The order of the levels of a one-electron model of Mn⁺

In the continuum in three dimensions, H = −½∇² + V(r) in atomic units, with V(r) = −(2 + 23/(1 + 2.8(e^(1.4r) − 1)))/r. The parameters are round model values. A level's label starts with its number of radial nodes plus ℓ + 1. In what order do the bound levels come, as 24 spin-½ particles fill them, and how short a proof does each step have?

Bounds are rounded outwards (lower ones down, upper ones up), and each staircase's heights away from the curve that it bounds, sometimes with an extra margin. Gaps between levels come from the printed numbers.

At a fixed energy ε, w = √r times the radial function obeys w″ = Qw in the variable ln r, with Q = (ℓ + ½)² + 2r²(V − ε). By Sturm's theorem its zeros count the sector's levels below ε, and raising Q can only remove zeros. So a staircase above Q can prove that one level is below ε, and a staircase below Q that the next is above. The table lists consecutive levels from a validated integration, with the running number of states. It then gives the gap to the next level, between the middles of their intervals and relative to the lower one's binding energy, a separating ε, and the fewest steps found for the two staircases, with at most 60 each and round radii.

level | E between | states | gap | ε | steps
1s | −236.6 and −236.5 | 2 | 88% | −90 | 5 + 4
2s | −27.35 and −27.34 | 4 | 13% | – | none found
2p | −23.71 and −23.70 | 10 | 85% | −14 | 7 + 6
3s | −3.664 and −3.663 | 12 | 29% | −3.1 | 60 + 32
3p | −2.587 and −2.586 | 18 | 69% | −1.3 | 11 + 6
3d | −0.8017 and −0.8016 | 28 | 23% | −0.71 | 36 + 52
4s | −0.6139 and −0.6138 | 30 | 31% | −0.48 | 29 + 34
4p | −0.4238 and −0.4237 | 36 | 43% | −0.33 | 16 + 14
5s | −0.2420 and −0.2419 | 38 | – | – | –
In this model the 24 particles leave four places free in 3d.

Two of these pairs of staircases are written out below. On a step of height ±k², let a be k times its length in ln r. Then y = w′/w becomes k(y + k tanh a)/(k + y tanh a) for +k², and k(y − k tan a)/(k + y tan a) for −k². A finite first step starts w at y = k, and the last step adds a zero if it's entered with y < −k. A wall is an infinitely high step, which starts w at zero or ends the count. Each row gives the radius where a step ends, its height (proved in interval arithmetic), a, the new y and the zeros so far. The proof itself uses unrounded a and y.

For 3p < −1.3, Q = 2.25 − 4r + 2.6r² − 230r/(14e^(1.4r) − 9), and a staircase above Q must give at least two zeros:
r | height | a | y | zeros
0.05 | 2.26 | – | 1.503 | 0
0.088 | 0.15 | 0.2189 | 0.8640 | 0
0.13 | −1.04 | 0.3979 | 0.3210 | 0
0.18 | −2.06 | 0.4671 | −0.3619 | 0
0.3 | −2.97 | 0.8803 | −3.283 | 0
0.91 | −4.32 | 2.306 | −0.3592 | 1
1.15 | −3.24 | 0.4213 | −1.280 | 1
1.45 | −1.5 | 0.2839 | −2.357 | 1
1.95 | 2.16 | 0.4354 | −5.118 | 1
3.4 | 18.23 | 2.374 | 5.177 | 2
∞ | wall | – | – | 2

For 3d > −1.3, Q = 6.25 − 4r + 2.6r² − 230r/(14e^(1.4r) − 9), and a staircase below Q must give no zeros:
r | height | a | y | zeros
0.16 | 1.35 | – | 1.162 | 0
0.245 | 0.17 | 0.1757 | 0.8279 | 0
0.34 | −0.59 | 0.2517 | 0.4936 | 0
1.05 | −1.13 | 1.199 | −1.018 | 0
1.6 | 0.26 | 0.2148 | −1.577 | 0
∞ | 3.5 | – | k ≈ 1.871 | 0

For 4p < −0.33, Q = 2.25 − 4r + 0.66r² − 230r/(14e^(1.4r) − 9), and a staircase above Q must give at least three zeros:
r | height | a | y | zeros
0.04 | 2.26 | – | 1.503 | 0
0.067 | 0.51 | 0.3684 | 1.007 | 0
0.094 | −0.43 | 0.2220 | 0.6381 | 0
0.12 | −1.22 | 0.2697 | 0.2869 | 0
0.155 | −1.87 | 0.3500 | −0.1971 | 0
0.2 | −2.6 | 0.4110 | −0.9505 | 0
0.44 | −3.35 | 1.443 | 4.994 | 1
0.6 | −5.36 | 0.7181 | 1.030 | 1
1.15 | −5.8 | 1.567 | −5.569 | 1
2.75 | −4.73 | 1.896 | 0.1022 | 2
3.5 | −4.09 | 0.4877 | −0.9452 | 2
4.2 | −3.1 | 0.3210 | −1.863 | 2
5.1 | −1.04 | 0.1980 | −3.265 | 2
6.3 | 3.24 | 0.3804 | −7.644 | 2
9.8 | 26.44 | 2.272 | 5.733 | 3
∞ | wall | – | – | 3

For 5s > −0.33, Q = 0.25 − 4r + 0.66r² − 230r/(14e^(1.4r) − 9), and a staircase below Q must give at most four zeros:
r | height | a | y | zeros
0.0024 | 0.13 | – | 0.3606 | 0
0.0067 | −0.08 | 0.2904 | 0.1999 | 0
0.012 | −0.33 | 0.3348 | 0.00003952 | 0
0.0185 | −0.62 | 0.3408 | −0.2792 | 0
0.0275 | −1 | 0.3964 | −0.7902 | 0
0.044 | −1.65 | 0.6037 | −2.911 | 0
0.115 | −3.76 | 1.863 | 0.5903 | 1
0.155 | −4.61 | 0.6409 | −0.8392 | 1
0.21 | −5.5 | 0.7122 | −4.144 | 1
3.2 | −7.96 | 7.685 | 2.719 | 4
4.6 | −6.4 | 0.9181 | −0.2454 | 4
5.9 | −4.31 | 0.5167 | −1.528 | 4
7.6 | −0.41 | 0.1621 | −2.677 | 4
∞ | 7.96 | – | k ≈ 2.821 | 4